Choosing moments to bound the energy of 1,3,5-triazine in the extended Hubbard model

The molecule is C₃H₃N₃, with the SMILES c1ncncn1. Its six heavy atoms, numbered in that order, have one π orbital each, and the six bonds are 1–2–3–4–5–6 and 1–6. The Hamiltonian is H = −t Σ hᵢⱼ + Σ εᵢnᵢ + U Σ nᵢ↑nᵢ↓ + V Σ (nᵢ − 1)(nⱼ − 1), where hᵢⱼ = Σσ (c†ᵢσ cⱼσ + h.c.) hops along a bond. Here t = 1, U = 4 and V = 1.5 on the bonds, so energies are in units of t. The site energy εᵢ is −0.5 on nitrogens 2, 4 and 6, and 0 elsewhere.

E₀ is the lowest energy of this finite lattice model with six π electrons. Which of 11 families of constraints raise a lower bound on it most cheaply?

Bounds are rounded outwards (lower ones down, upper ones up, after a tiny safety margin that can shift even round values), and in the table of candidates, shares between 1.5% and 2% are rounded down. Unless stated otherwise, gaps and percentages come from the printed numbers.

The Hückel levels are −2.2656, −1.2808 (twice), 0.7808 (twice) and 1.7656, so six free electrons close a shell below a gap of 2.0616, at a total of −9.65. With the interaction, the best determinant found gives E₀ ≤ −5.723, and a Lanczos vector of spin 0 over 400 determinants gives E₀ ≤ −6.426. Their difference, 0.703, serves as the correlation energy.

A ground state makes the matrix ⟨A†B⟩ positive semidefinite for A, B in any list of operators, and has ⟨A†(Σnᵢ − 6)⟩ = 0, so the least ⟨H⟩ under these conditions is a lower bound. The first list has 1, cᵢσ, nᵢ, nᵢ↑nᵢ↓, cᵢ↑cᵢ↓, the spins Sᵢ and their adjoints. Averaging over spin rotations and the six permutations of the atoms that preserve H leaves 30 unknown moments, and the bound is −9.501. No state has the optimal moments found. They make atom 1 empty, single and double with probabilities p₀ = 0.000, p₁ = 1.000 and p₂ = 0.000, for which Cauchy–Schwarz limits √(⟨h₁₂⟩² + ⟨h₁₆⟩²) to √(8p₁)(√p₀ + √p₂) = 0.00, yet they have √(1.333² + 1.333²) = 1.89.

At atom 1 the equations of motion are
  [c₁↑, H] = −c₂↑ − c₆↑ + 4n₁↓c₁↑ + φc₁↑,
  [n₁↓c₁↑, H] = 4n₁↓c₁↑ + φn₁↓c₁↑ − (n₁↓c₂↑ − S⁻₁c₂↓ + c†₂↓c₁↑c₁↓) − (n₁↓c₆↑ − S⁻₁c₆↓ + c†₆↓c₁↑c₁↓),
where φ = 1.5(n₂ − 1) + 1.5(n₆ − 1) is the potential of the other atoms.
They suggest some of these 11 candidates, each taken together with adjoints, spin-rotated images and i ↔ j:
- Hubbard operators: nᵢ↓cᵢ↑ on the 6 atoms
- hops: Σσ c†ᵢσ cⱼσ on the 6 bonds
- spin-flip hops: c†ᵢ↑cⱼ↓ on the 6 bonds
- spin-dressed electrons: Sᶻᵢcⱼ↑ + S⁻ᵢcⱼ↓ on the 6 bonds
- pair-dressed holes: c†ⱼ↓cᵢ↑cᵢ↓ on the 6 bonds
- spin-3/2 operators: S⁺ᵢcⱼ↓ on the 6 bonds
- assisted hops: Σσ (nᵢ,−σ − ½)c†ᵢσ cⱼσ on the 6 bonds
- distant charge dressings: nᵢcₖ↑ on the 6 pairs i, k two bonds apart
- distant pairs: cᵢσ cₖσ′ on the 6 pairs i, k two bonds apart
- two-site density matrices: ρ ⪰ 0 on the 6 bonds
- three-site density matrices: ρ ⪰ 0 on the 6 connected triples

Each round tries every candidate left. The table gives the share of the remaining gap that it closes, and in brackets the moments that it adds. Of those that close at least 2% and a third of the round's largest share, the best per added moment is kept. A row ends when its family is kept. We stop after six rounds. Figures for sets whose bounds aren't printed use unrounded values.

candidate | round 1 | round 2 | round 3 | round 4 | round 5 | round 6
Hubbard operators | 40% (10)
hops | 44% (18) | 38% (16)
spin-flip hops | 0% (14) | 0% (12) | 65% (10)
spin-dressed electrons | 0% (24) | 1.5% (29) | 28% (29) | 5% (25) | 3% (21) | 16% (35)
pair-dressed holes | 20% (23) | 0.4% (29) | 23% (27) | 7% (25) | 6% (21) | 9% (35)
spin-3/2 operators | 0% (19) | 0% (17) | 10% (17) | 0% (13) | 0% (11) | 0.1% (11)
assisted hops | 21% (49) | 1% (44) | 23% (58) | 22% (56)
distant charge dressings | 0% (24) | 56% (26) | 42% (22) | 3% (22) | 17% (18)
distant pairs | 0% (16) | 0% (14) | 20% (10) | 1.7% (8) | 0.1% (8) | 5% (6)
two-site density matrices | 12% (3) | 0.1% (0) | 16% (0) | 1.6% (0) | 4% (0) | <0.1% (0)
three-site density matrices | 77% (91) | 66% (84) | 67% (76) | 20% (72) | 35% (50) | 30% (50)

round | added | moments | largest block | seconds for the kept set | E₀ ≥ | gap/correlation energy
1 | Hubbard operators | 40 | 8 | 0.04 | −8.256 | 260%
2 | hops | 56 | 14 | 0.07 | −7.556 | 161%
3 | spin-flip hops | 66 | 14 | 0.07 | −6.819 | 56%
4 | assisted hops | 122 | 26 | 0.1 | −6.733 | 44%
5 | distant charge dressings | 140 | 26 | 0.1 | −6.680 | 36%
6 | three-site density matrices | 190 | 26 | 0.2 | −6.604 | 25%

The distant charge dressings work together with the Hubbard operators: they raise the bound by under 0.001 in round 1, but by 1.019 in round 2. Once the spin-flip hops are in, the gain from three-site density matrices falls from 0.756 to 0.080. Leaving one family out of the final set multiplies its gap by 1.12 (Hubbard operators), 2.3 (hops), 1.27 (spin-flip hops), 1.49 (assisted hops), 1.12 (distant charge dressings) and 1.43 (three-site density matrices).

Here are some uncertified moments of the optima found, beside the symmetry-averaged trial state's. Some spin correlations are left out.

moment | round 1 | round 2 | round 6 | trial state
⟨n₁⟩ | 0.866 | 0.877 | 0.861 | 0.846
⟨n₂⟩ | 1.134 | 1.123 | 1.139 | 1.154
⟨n₁↑n₁↓⟩ | 0.139 | 0.135 | 0.100 | 0.107
⟨n₂↑n₂↓⟩ | 0.274 | 0.259 | 0.239 | 0.261
⟨h₁₂⟩ | 1.299 | 1.291 | 1.198 | 1.206
⟨S₁·S₂⟩ | – | – | −0.285 | −0.252

The mean occupations per one-electron orbital, each rounded on its own, are:

level | round 1 | round 2 | round 6 | trial state
−2.2656 | 1.992 | 1.989 | 1.925 | 1.951
−1.2808 | 1.969 | 1.957 | 1.890 | 1.882
0.7808 | 0.031 | 0.043 | 0.110 | 0.118
1.7656 | 0.008 | 0.011 | 0.075 | 0.049

With the multipliers checked in interval arithmetic, the families kept give −6.604 ≤ E₀ ≤ −6.426. For other values of V, here is the bracket with the first list and Hubbard operators, and the share of it that one more family closes.

V | 0 | 0.5 | 1 | 2 | 4
E₀ ≤ | −5.198 | −5.518 | −5.909 | −7.261 | −16.390
E₀ ≥ | −5.658 | −6.315 | −7.161 | −9.655 | −18.070
hops | 0% | 23% | 34% | 41% | 81%
spin-flip hops | 0% | 0% | 0% | 0% | 0%
spin-dressed electrons | 53% | 24% | 8% | 0% | 5%
pair-dressed holes | 9% | 4% | 2% | 0% | 4%
spin-3/2 operators | 0% | 0% | 0% | 0% | 0%
assisted hops | 0% | 0.3% | 1% | 1% | 8%
distant charge dressings | 3% | 32% | 46% | 63% | 80%
distant pairs | 0% | 0% | 0% | 0% | 0%
two-site density matrices | 0% | 0.3% | 0.2% | 0% | 1%
three-site density matrices | 25% | 51% | 60% | 72% | 97%